Electron capture from hydrogen (n = 2) into Cl¹⁶⁺ (n = 19)

An electron in ℝ³ has H = −½Δ − 17/r_A − 1/r_B in atomic units, with A and B fixed R apart. In ξ = (r_A+r_B)/R and η = (r_B−r_A)/R, the level 19xπ of ClH¹⁷⁺ has axial angular momentum m = 1, no node in ξ and 17 nodes in η, and 20yπ has one more in η (the names are those of the united atom). How close do their energies E come for 50 ≤ R ≤ 60?

Bounds are rounded outwards (lower ones down, upper ones up). Percentages and the tables' bounds on the gap come from the printed numbers.

A's n = 19 parabolic state with n₁ = 0, n₂ = 17 has E ≈ −0.4003 − 1/R − 57/(2R²) − 858.2/R³, and B's n = 2 state with n₂ = 0 has E ≈ −1/8 − 17/R + 102/R³. To order 1/R these uncertified curves meet at 16/(795/2888) = 58.1, and with all their terms at 55.1. Their combinations have 17 + 0 = 17 or 18 nodes in η.

With E = −2p²/R², 2r_Ar_B(H−E) is the sum of X = −∂(ξ²−1)∂ + 1/(ξ²−1) + p²(ξ²−1) − 18Rξ on ξ > 1 and Y = −∂(1−η²)∂ + 1/(1−η²) + p²(1−η²) − 16Rη on |η| < 1. Both levels use X's lowest eigenvalue α, with Y's 18th or 19th β. Those never coincide, so 19xπ and 20yπ can't cross. As α + β grows with p and vanishes at a level, the level is above a trial energy exactly when α + β > 0 there. On Laguerre and Legendre series, X and Y are diagonal plus a sum of squares. Dropping the squares beyond a cut gives exact floors under α and β, and zeroing the coefficients beyond it gives ceilings.
At R = 54.1 and p = 25.45, 19xπ has α ≤ −917.5 and β ≤ 916.7, so α + β ≤ −0.8, and 20yπ has α ≥ −918 and β ≥ 919, so α + β ≥ 1. In Y, 647.7(1−η²) − 865.6η crests at η = −0.67 with the value 936.9, 20.2 above 19xπ's β ≈ 916.7, so the electron has to tunnel from B to A.

At 54.1, cuts at N Laguerre and L Legendre terms give:
N | L | 19xπ | 20yπ | apart by at least | time
4 | 32 | [−1.08, −0.41] | [−0.91, −0.38] | overlap | 30 ms
4 | 35 | [−0.836, −0.439] | [−0.723, −0.409] | overlap | 30 ms
4 | 38 | [−0.594, −0.441] | [−0.531, −0.426] | overlap | 30 ms
4 | 41 | [−0.452, −0.442] | [−0.450, −0.436] | overlap | 30 ms
5 | 45 | [−0.44400, −0.44357] | [−0.44046, −0.44013] | 0.00311 | 30 ms
5 | 49 | [−0.44369, −0.44366] | [−0.44024, −0.44020] | 0.00342 | 40 ms

From 50 to 60 the two trade places. The last column has each one's probability (uncertified) of being on B's side of the crest in Y's potential.
R | 19xπ | 20yπ | gap ≤ | on B
50 | [−0.469, −0.468] | [−0.451, −0.450] | 0.019 | 0.90, 0.11
52 | [−0.4555, −0.4554] | [−0.4458, −0.4457] | 0.0098 | 0.87, 0.12
53.5 | [−0.4465, −0.4464] | [−0.4422, −0.4421] | 0.0044 | 0.67, 0.31
54.1 | [−0.443663, −0.443662] | [−0.440208, −0.440207] | 0.00346 | 0.38, 0.60
54.7 | [−0.4418, −0.4417] | [−0.4375, −0.4374] | 0.0044 | 0.13, 0.85
56 | [−0.4391, −0.4390] | [−0.4306, −0.4305] | 0.0086 | 0.02, 0.96
60 | [−0.434, −0.433] | [−0.410, −0.409] | 0.025 | <0.01, 0.98

A table says nothing between its rows, but the product RE falls as R grows, by the virial theorem. So on a stretch [x, y] the gap is at least (y × 20yπ's floor at y − x × 19xπ's ceiling at x)/y. For instance,
on [57.2, 60], (57.2×0.437 − 60×0.41)/60 ≥ 0.00660;
on [55.8, 57.2], (55.8×0.439 − 57.2×0.425)/57.2 ≥ 0.00325;
on [55.05, 55.8], (55.05×0.4408 − 55.8×0.4317)/55.8 ≥ 0.00317;
on [54.31, 54.61], (54.31×0.4428 − 54.61×0.438)/54.61 ≥ 0.00236;
on [54.05, 54.31], (54.05×0.4438 − 54.31×0.4394)/54.31 ≥ 0.00227;
on [53.77, 54.05], (53.77×0.4451 − 54.05×0.4404)/54.05 ≥ 0.00239;
on [51, 52.63], (51×0.4619 − 52.63×0.4444)/52.63 ≥ 0.00319;
on [50, 51], (50×0.468 − 51×0.449)/51 ≥ 0.00982.
11 stretches prove a gap of at least 0.00200, 24 stretches (1.3 s) prove 0.00320, and 49 stretches (2.5 s) prove 0.00340. So the least gap is in [0.00340, 0.00346], which fixes it to 1.8%; its top end is 2.8% of hydrogen's n = 2 binding energy.

The slopes of the two series differ by 16/R² − 57/R³ − 2880/R⁴ = 0.00477 at R = 54.1. With that, Landau–Zener theory (no bound) gives even odds of capture in one passage at the radial speed π(0.00346)²/(2 ln 2 × 0.00477) = 0.0057.